24 free fermions in a floor plan of eight rectangles

· A B C ·
D E F G H

The lettered columns are 2, 1, 1, 3 and 2 wide, and the rows, from the top, 1 and 3 high. Spinless fermions fill the lowest 24 levels λₙ of the continuum −∇² in their union, which has hard walls. Bound each level and the total energy. How sharp is Yang's inequality?

Bounds are rounded outwards (lower ones down, upper ones up). Gaps and percentages come from the printed bounds.

With area 32, the Li–Yau bound on the sum is 2π×24²/32 ≥ 113.0. Cutting the region into rectangles, and freeing each side that isn't entirely wall, lowers every level. A rectangle's levels are π² times the sum of (half-waves/length)² along x and y:

piece | size | hard on | levels/π²
ABCEFG | 5×4 | bottom, top | 0 + (1/4)² = 1/16; (1/5)² + (1/4)² = 41/400; (2/5)² + (1/4)² = 89/400; 0 + (1/2)² = 1/4; (1/5)² + (1/2)² = 29/100; (2/5)² + (1/2)² = 41/100; (3/5)² + (1/4)² = 169/400; 0 + (3/4)² = 9/16; (1/5)² + (3/4)² = 241/400; (3/5)² + (1/2)² = 61/100; (4/5)² + (1/4)² = 281/400; (2/5)² + (3/4)² = 289/400; (4/5)² + (1/2)² = 89/100; (3/5)² + (3/4)² = 369/400; 0 + 1 = 1; (1/5)² + 1 = 26/25; too high: 1 + (1/4)² = 17/16
D | 2×3 | left, bottom, top | (1/4)² + (1/3)² = 25/144; (1/4)² + (2/3)² = 73/144; (3/4)² + (1/3)² = 97/144; (3/4)² + (2/3)² = 145/144; too high: (1/4)² + 1 = 17/16
H | 2×3 | right, bottom, top | (1/4)² + (1/3)² = 25/144; (1/4)² + (2/3)² = 73/144; (3/4)² + (1/3)² = 97/144; (3/4)² + (2/3)² = 145/144; too high: (1/4)² + 1 = 17/16

Hard partitions raise every level:

piece | size | levels/π²
ABCEFG | 5×4 | (1/5)² + (1/4)² = 41/400; (2/5)² + (1/4)² = 89/400; (1/5)² + (1/2)² = 29/100; (2/5)² + (1/2)² = 41/100; (3/5)² + (1/4)² = 169/400; (1/5)² + (3/4)² = 241/400; (3/5)² + (1/2)² = 61/100; (4/5)² + (1/4)² = 281/400; (2/5)² + (3/4)² = 289/400; (4/5)² + (1/2)² = 89/100; (3/5)² + (3/4)² = 369/400; (1/5)² + 1 = 26/25; 1 + (1/4)² = 17/16; (2/5)² + 1 = 29/25; (4/5)² + (3/4)² = 481/400; 1 + (1/2)² = 5/4; too high: (3/5)² + 1 = 34/25
D, H | 2×3 | (1/2)² + (1/3)² = 13/36; (1/2)² + (2/3)² = 25/36; 1 + (1/3)² = 10/9; (1/2)² + 1 = 5/4; too high: 1 + (2/3)² = 13/9

Crouzeix–Raviart levels μₙ on triangles of diameter at most h give 1/λₙ ≤ 1/μₙ + (0.1893h)² (Liu). This proves λ₂₉ ≥ 14.1, which lets the Lehmann–Goerisch method turn 28 piecewise polynomial Ritz functions into lower bounds. Level by level, there are four lower bounds and two upper ones:

n | ≥ cut | ≥ enclosing 9×4 box | ≥ Liu | ≥ Lehmann | ≤ Ritz | ≤ partitioned
1 | 0.61 | 0.73 | 0.83 | 0.833954 | 0.833956 | 1.02
2 | 1.01 | 1.10 | 1.37 | 1.380959 | 1.380962 | 2.20
3 | 1.71 | 1.71 | 2.00 | 2.006347 | 2.006349 | 2.87
4 | 1.71 | 2.56 | 2.73 | 2.738394 | 2.738395 | 3.57
5 | 2.19 | 2.58 | 2.80 | 2.814145 | 2.814147 | 3.57
6 | 2.46 | 2.95 | 3.72 | 3.741179 | 3.741185 | 4.05
7 | 2.86 | 3.56 | 3.82 | 3.845139 | 3.845143 | 4.17
8 | 4.04 | 3.66 | 4.80 | 4.828925 | 4.828933 | 5.95
9 | 4.16 | 4.41 | 5.15 | 5.187989 | 5.187996 | 6.03
10 | 5.00 | 5.00 | 5.55 | 5.582989 | 5.582990 | 6.86
11 | 5.00 | 5.51 | 5.82 | 5.862553 | 5.862556 | 6.86
12 | 5.55 | 5.67 | 6.19 | 6.232718 | 6.232720 | 6.94
13 | 5.94 | 6.03 | 6.98 | 7.035465 | 7.035473 | 7.14
14 | 6.02 | 6.58 | 6.99 | 7.038134 | 7.038140 | 8.79
15 | 6.64 | 6.64 | 7.63 | 7.699128 | 7.699150 | 9.11
16 | 6.64 | 6.85 | 8.32 | 8.383513 | 8.383523 | 10.27
17 | 6.93 | 7.50 | 8.77 | 8.846452 | 8.846470 | 10.49
18 | 7.13 | 8.41 | 9.65 | 9.759224 | 9.759293 | 10.97
19 | 8.78 | 8.43 | 9.87 | 9.964401 | 9.964446 | 10.97
20 | 9.10 | 8.59 | 10.09 | 10.196640 | 10.196673 | 11.45
21 | 9.86 | 9.93 | 10.61 | 10.718716 | 10.718761 | 11.87
22 | 9.93 | 9.99 | 10.72 | 10.829399 | 10.829455 | 12.34
23 | 9.93 | 10.26 | 10.94 | 11.054605 | 11.054667 | 12.34
24 | 10.26 | 10.35 | 11.64 | 11.761761 | 11.761889 | 12.34

Below, bracketing sums the cut and partitioned columns, and the finer Liu row and the last row sum theirs. The other rows are separate runs. Rows with a polynomial degree use Lehmann–Goerisch and Ritz, on meshes that are plain or graded towards the re-entrant corners. Liu's totals are compared with the last upper bound.

method | size | total ≥ | total ≤ | gap/upper | time
bracketing | 3 and 3 pieces | 133 | 183 | 27% | –
Liu, h = 0.53 | 822 edges | 141.0 | – | 11% | 0.1 s
Liu, h = 0.13 | 13512 edges | 156.9 | – | 0.91% | 2.8 s
degree 2 | 255 functions | 133 | 163 | 18% | 40 ms
degree 3 | 595 functions | 157.63 | 158.60 | 0.61% | 70 ms
degree 3, graded | 799 functions | 157.89 | 158.52 | 0.40% | 90 ms
degree 5, graded | 2861 functions | 158.34272 | 158.34328 | 0.00035% | 0.3 s

In the plane, Yang's second inequality limits each level to three times the mean of those before it. For n = 2 to 24, the Ritz values make that at most 2.51, 3.33, 4.23, 5.22, 5.87, 6.76, 7.45, 8.33, 9.13, 9.89, 10.6, 11.3, 12.1, 12.7, 13.4, 14.2, 14.9, 15.7, 16.4, 17.1, 17.9, 18.5, 19.2. It comes closest at n = 18, where Lehmann's bound is 65% of the limit.